Bounds on the spin states of an octahedral d⁷ complex

The cluster has seven orbitals and 11 electrons, with model parameters in eV:
- ion A: orbitals xz, yz, xy, z² and x²−y² at ε = −13, with z² and x²−y² raised by 1; U = 3, J = 0.5
- ligand L: orbitals z² and x²−y² at ε = 0; no interaction
Each atom has Σ εᵢnᵢ + U Σ nᵢ↑nᵢ↓, plus Kanamori's (U − 5J/2)nᵢnⱼ − 2J Sᵢ·Sⱼ + J(c†ᵢ↑c†ᵢ↓cⱼ↓cⱼ↑ + h.c.) for each pair of its orbitals. The hopping −t Σσ (c†ᵢσ cⱼσ + h.c.) has t = 2.04 for A(z²)–L(z²) and A(x²−y²)–L(x²−y²). Ligand orbitals are named after the d orbitals whose symmetry they share.

E(S) is this finite model's lowest energy with total spin S, measured from −50.5 eV, the rounded minimum without hopping. Which spin is lowest, and how much of the Hilbert space does a proof need?

Bounds are rounded outwards (lower ones down, upper ones up, after a tiny safety margin that can shift even round values). Unless stated otherwise, differences and percentages come from the printed numbers.

Write n(s) for an atom with n electrons and spin s. The atomic multiplets used below are
- A: 7(3/2) at −50.5; 7(1/2) at −49.732, −48 and −46.268; 8(1) at −49.5 and −48.5; 8(0) at −48.5, −48, −46.5 and −44.5; 9(1/2) at −46 and −45; 10(0) at −41
- L: 0 for any filling

Sort the states of spin S into classes by the multiplet on each atom. If a state's parts have lengths xₖ, then ⟨H⟩ ≥ Σ fₖxₖ² − 2Σ τₖₗxₖxₗ, where fₖ is class k's atomic energy and τₖₗ, for l < k, is the norm of the hopping between two classes. So this comparison matrix's lowest eigenvalue bounds E(S) from below. H also conserves the parity of the electron count in each of {A(z²), L(z²)}, {A(x²−y²), L(x²−y²)}, A(xz), A(yz) and A(xy), so each parity sector can have its own matrix, and E(S) is at least the least of their bounds. Numerically a lowest state lies in (odd, even, even, even, even) for S = 1/2 and (odd, odd, even, even, odd) for S = 3/2. There the matrix has 11 classes for S = 1/2 and three classes for S = 3/2.

class | A L | f | τ to earlier rows, S = 1/2 | τ to earlier rows, S = 3/2 | x² at the bound, S = 1/2 | true weight
1 | 7(3/2) 4(0) | 0 | no such state | – | – | –
2 | 7(1/2) 4(0) | 0.768 | – | no such state | 0.253 | 0.311
3 | 8(1) 3(1/2) | 1 | 2.41 to 2 | no such state | 0.273 | 0.318
4 | 8(0) 3(1/2) | 2 | 1.97 to 2 | no such state | 0.162 | 0.137
5 | 8(1) 3(1/2) | 2 | no such state | 2.88 to 1 | – | –
6 | 7(1/2) 4(0) | 2.5 | – | no such state | <10⁻⁵ | <10⁻⁵
7 | 8(0) 3(1/2) | 2.5 | 1.49 to 2 | no such state | 0.076 | 0.052
8 | 8(0) 3(1/2) | 4 | 2.04 to 6 | no such state | <10⁻⁵ | <10⁻⁵
9 | 7(1/2) 4(0) | 4.232 | 0.647 to 3, 0.528 to 4, 0.399 to 7 | no such state | 0.009 | 0.005
10 | 9(1/2) 2(0) | 4.5 | 3.06 to 3, 2.04 to 4, 1.64 to 7 | no such state | 0.137 | 0.091
11 | 9(1/2) 2(1) | 4.5 | 1.02 to 3, 2.50 to 4, 1.64 to 7 | no such state | 0.072 | 0.072
12 | 9(1/2) 2(1) | 5.5 | no such state | 2.88 to 5 | – | –
13 | 8(0) 3(1/2) | 6 | 0.0378 to 2, 1.97 to 9, 0.668 to 10, 0.668 to 11 | no such state | 0.004 | 0.002
14 | 10(0) 1(1/2) | 9.5 | 2.50 to 10, 2.50 to 11 | no such state | 0.014 | 0.012

With their entries unrounded, the matrices' lowest eigenvalues are at least −4.139 and −2.448. Next, keep all states below a cut in f. Alone they give an upper bound. Keeping their coupling to the rest, whose own block is replaced by floors from its comparison matrix, gives a lower bound. For S = 1/2 the cuts keep 2, 50 and 108 of 112 states. The last row is a verified diagonalization, and the others took 0.4 s in all.

method | E(1/2) | E(3/2)
classes by charge alone | ≥ −3.902 | ≥ −2.945
classes by multiplet | ≥ −4.139 | ≥ −2.448
classes by multiplet and parity | ≥ −4.139 | ≥ −2.448
cut at 1 eV | [−4.139, 0.768] | [−2.448, 0.001]
cut at 3 eV | [−4.124, −2.333] | [−2.448, −2.053]
cut at 6 eV | [−3.592, −3.435] | [−2.448, −2.447]
all states | [−3.5912, −3.5911] | [−2.4477, −2.4476]

For S = 1/2 the multiplet bound in the sector shown misses the last row's upper end by 0.5479 eV, or 15% of |E(1/2)|, which measures the gain from hopping. Making the true state's couplings between classes all negative accounts for 6% of the unrounded slack; that part is interference around loops of classes. Finer classes needn't help: for S = 1/2, splitting the charge classes by multiplet lowers the bound. The ground state is a doublet, and the quartet is 1143.4 to 1143.6 meV higher. Given its upper bound, the rows down to classes by charge alone already exclude the other spin shown.

With every hopping scaled, the bound by multiplet and parity and a numerical eigenvector give these brackets.

factor | E(1/2) | E(3/2) | width/|E(1/2)|
0.25 | [0.028, 0.061] | [−0.24182, −0.24181] | –
0.5 | [−1.185, −1.024] | [−0.83141, −0.83140] | 16%
1.5 | [−7.349, −6.387] | [−4.28468, −4.28467] | 15%
2 | [−10.655, −9.284] | [−6.20728, −6.20727] | 15%